Entropy of the four-colouring problem on a two-dimensional net with coordination 3 and 5

The infinite net has sites A, B, C and D in each cell (x,y). The bonds are A–B, A–C(−1,0), A–D(0,−1), B–C, B–C(0,−1), B–D, B–D(1,−1), C–D, C–D(1,0) and their translates, where a bare letter means cell 0. Each site has one of the colours a, b, c, d, and δᵢⱼ is 1 for equal colours and 0 otherwise. The Boltzmann weight has a factor (1 − δᵢⱼ) for each bond. Z sums these weights on a box of N sites with free boundaries. Bound p = lim (ln Z)/N, the entropy per site.

Bounds are rounded outwards (lower ones down, upper ones up). Gaps and percentages come from the printed numbers.

Label sublattices by x − y mod 3, and give the states a, b, c, d independent probabilities (1/2, 1/2, 0, 0) on A₀; (0, 1/3, 1/3, 1/3) on A₁; (1/3, 0, 1/3, 1/3) on A₂; (0, 0, 1/2, 1/2) on B₀, C₂ and D₁; (1, 0, 0, 0) on B₁, C₀ and D₂; (0, 1, 0, 0) on B₂, C₁ and D₀, which breaks no exclusion. No state has an entropy above p, so p ≥ 0.4141.

Order the sites by y, then x, then letter, and write the weight as a product of one factor W per site, which depends on that site and on a few earlier ones, its shield. Summing over the last site turns its W into a number R(shield), and so on backwards, so each site multiplies Z by between min R and max R. Moving a positive factor from some sites in one W to their translates in another leaves p unchanged, and can make R more even. Each site is numbered 0, and its shield 1, 2, … is the first k of its list, but always includes those before the semicolon, with which it interacts.
A: C(−1,0), D(0,−1); D(1,−1), C(0,−1), D(2,−1), C(1,−1), D(−1,0), D(3,−1)
B: A, D(1,−1), C(0,−1); C(−1,0), D(2,−1), C(1,−1), D(−1,0), D(3,−1)
C: B; C(−1,0), D(1,−1), D(2,−1), C(1,−1), D(−1,0), D(3,−1), C(2,−1)
D: C, B, C(−1,0); D(−1,0), C(−2,0), D(2,−1), C(1,−1), D(−2,0)
Shield states are listed up to permuting the colours. States that break an exclusion within the shield cannot occur, and are left out.

With nothing moved, only the sites that interact with site 0 matter.
A: W = (1 − δ₀₁)(1 − δ₀₂), so R(aa) = 3, R(ab) = 2.
B: With the exclusion already obeyed on 2–3, W = (1 − δ₀₁)(1 − δ₀₂)(1 − δ₀₃), so R(aab) = R(aba) = 2, R(abc) = 1.
C: W = (1 − δ₀₁), and R = 3 always.
D: With the exclusion already obeyed on 1–2, W = (1 − δ₀₁)(1 − δ₀₂)(1 − δ₀₃), so R(aba) = R(abb) = 2, R(abc) = 1.
Hence 2 × 1 × 3 × 1 ≤ e^(4p) ≤ 3 × 2 × 3 × 2, and 0.447 ≤ p ≤ 0.896.

At k = 2, move factors from 1,3 of D to 0,2 of C and 2,3 of D to 1,2 of C.
A: W = (1 − δ₀₁)(1 − δ₀₂), so R(aa) = 3, R(ab) = 2.
B: With the exclusion already obeyed on 2–3, W = (1 − δ₀₁)(1 − δ₀₂)(1 − δ₀₃), so R(aab) = R(aba) = 2, R(abc) = 1.
C: W = (1 − δ₀₁) · 2^δ₀₂ · (3/2)^δ₁₂, so R(aa) = 3×3/2 = 9/2, R(ab) = 2 + 2 = 4.
D: With the exclusion already obeyed on 1–2, W = (1 − δ₀₁)(1 − δ₀₂)(1 − δ₀₃) · (1/2)^δ₁₃ · (2/3)^δ₂₃, so R(aba) = R(abc) = 2×1/2 = 1, R(abb) = 2×2/3 = 4/3.
Hence 2 × 1 × 4 × 1 ≤ e^(4p) ≤ 3 × 2 × 9/2 × 4/3, and 0.519 ≤ p ≤ 0.896.

At k = 3, move factors from 1,2 of A to 0,3 of C; 1,3 of D to 0,2 of C and 2,3 of D to 1,2 of C.
A: W = (1 − δ₀₁)(1 − δ₀₂) · (2/3)^δ₁₂, and R = 3×2/3 = 2 always.
B: With the exclusion already obeyed on 2–3, W = (1 − δ₀₁)(1 − δ₀₂)(1 − δ₀₃), so R(aab) = R(aba) = 2, R(abc) = 1.
C: With the exclusion already obeyed on 1–3, W = (1 − δ₀₁) · (3/2)^(δ₀₃ + δ₁₂) · 2^δ₀₂, so R(aab) = 9/4 + 2×3/2 = 21/4, R(abb) = 3 + 2 = 5, R(abc) = 2 + 3/2 + 1 = 9/2.
D: With the exclusion already obeyed on 1–2, W = (1 − δ₀₁)(1 − δ₀₂)(1 − δ₀₃) · (1/2)^δ₁₃ · (2/3)^δ₂₃, so R(aba) = R(abc) = 2×1/2 = 1, R(abb) = 2×2/3 = 4/3.
Hence 2 × 1 × 9/2 × 1 ≤ e^(4p) ≤ 2 × 2 × 21/4 × 4/3, and 0.549 ≤ p ≤ 0.834.

At k = 5, move factors from 1,2 of A to 0,3 of C; 1,4 of A to 0,5 of C; 1,2 of B to 0,3 of A; 1,3 of B to 0,4 of A; 1,2 of C to 0,4 of B; 2,3 of D to 0,4 of B and 1,3 of D to 0,2 of C.
A: With the exclusion already obeyed on 2–4 and 3–4, W = (1 − δ₀₁)(1 − δ₀₂) · (3/4)^δ₁₂ · (5/4)^δ₁₄ · (5/3)^(δ₀₃ + δ₀₄), so R(aaaba) = R(aaabb) = R(aaabc) = 5/4 + 2×3/4 = 11/4, R(aabca) = R(aabcb) = R(aabcc) = R(aabcd) = 2×5/4 + 3/4 = 13/4, R(abbaa) = R(abbab) = R(abbac) = 2×5/4 = 5/2, R(abcaa) = R(abcab) = R(abcac) = R(abcad) = R(abcda) = R(abcdb) = R(abcdc) = R(abcdd) = 25/12 + 5/4 = 10/3, and otherwise R = 8/3.
B: With the exclusion already obeyed on 2–3 and 1–4, W = (1 − δ₀₁)(1 − δ₀₂)(1 − δ₀₃) · (3/5)^(δ₁₂ + δ₁₃) · (3/4)^δ₀₄ · 2^δ₀₄, so R(aabba) = R(aabbb) = R(aabbc) = R(ababa) = R(ababb) = R(ababc) = 2×3/5 = 6/5, R(abcba) = R(abcbb) = R(abcbc) = R(abcbd) = R(abcca) = R(abccb) = R(abccc) = R(abccd) = 1, and otherwise R = 3/2.
C: With the exclusion already obeyed on 1–3, 3–5 and 4–5, W = (1 − δ₀₁) · (4/3)^(δ₀₃ + δ₁₂) · (4/5)^δ₀₅ · 2^δ₀₂. The 19 sums run from R(abcab) = 8/5 + 4/3 + 1 = 59/15 to R(abbba) = 8/3 + 2 = 14/3.
D: With the exclusion already obeyed on 1–2, 3–4 and 4–5, W = (1 − δ₀₁)(1 − δ₀₂)(1 − δ₀₃) · (1/2)^(δ₁₃ + δ₂₃), and R = 2×1/2 = 1 always.
Hence 5/2 × 1 × 59/15 × 1 ≤ e^(4p) ≤ 10/3 × 3/2 × 14/3 × 1, and 0.571 ≤ p ≤ 0.788.

Next, arbitrary moved factors are optimized for each side separately, the lower one by a local search. The upper bound is then the Markov entropy decomposition, which replaces the entropy per site by that of a site given its shield. Gaps are relative to Δ ≈ 0.710, the midpoint of the best bounds.
k | shield states | p ≥ | p ≤ | gap/Δ | time
1 | 9 | 0.447 | 0.896 | 63% | 0.06 s
2 | 10 | 0.519 | 0.896 | 53% | 0.07 s
3 | 14 | 0.561 | 0.834 | 38% | 0.07 s
4 | 31 | 0.629 | 0.771 | 20% | 0.06 s
5 | 90 | 0.663 | 0.745 | 12% | 0.1 s
6 | 239 | 0.690 | 0.727 | 5.2% | 0.1 s
7 | 762 | 0.699 | 0.721 | 3.1% | 0.4 s
8 | 2,437 | 0.701 | 0.719 | 2.5% | 2 s

The Bethe approximation, 0.7390, lies 2.8% of Δ above the best upper bound. At k = 6, the upper bound is 0.896 with nothing moved, no better with one-site factors, 0.744 with pairs, 0.734 with triples and 0.727 with four-site factors, as with all factors.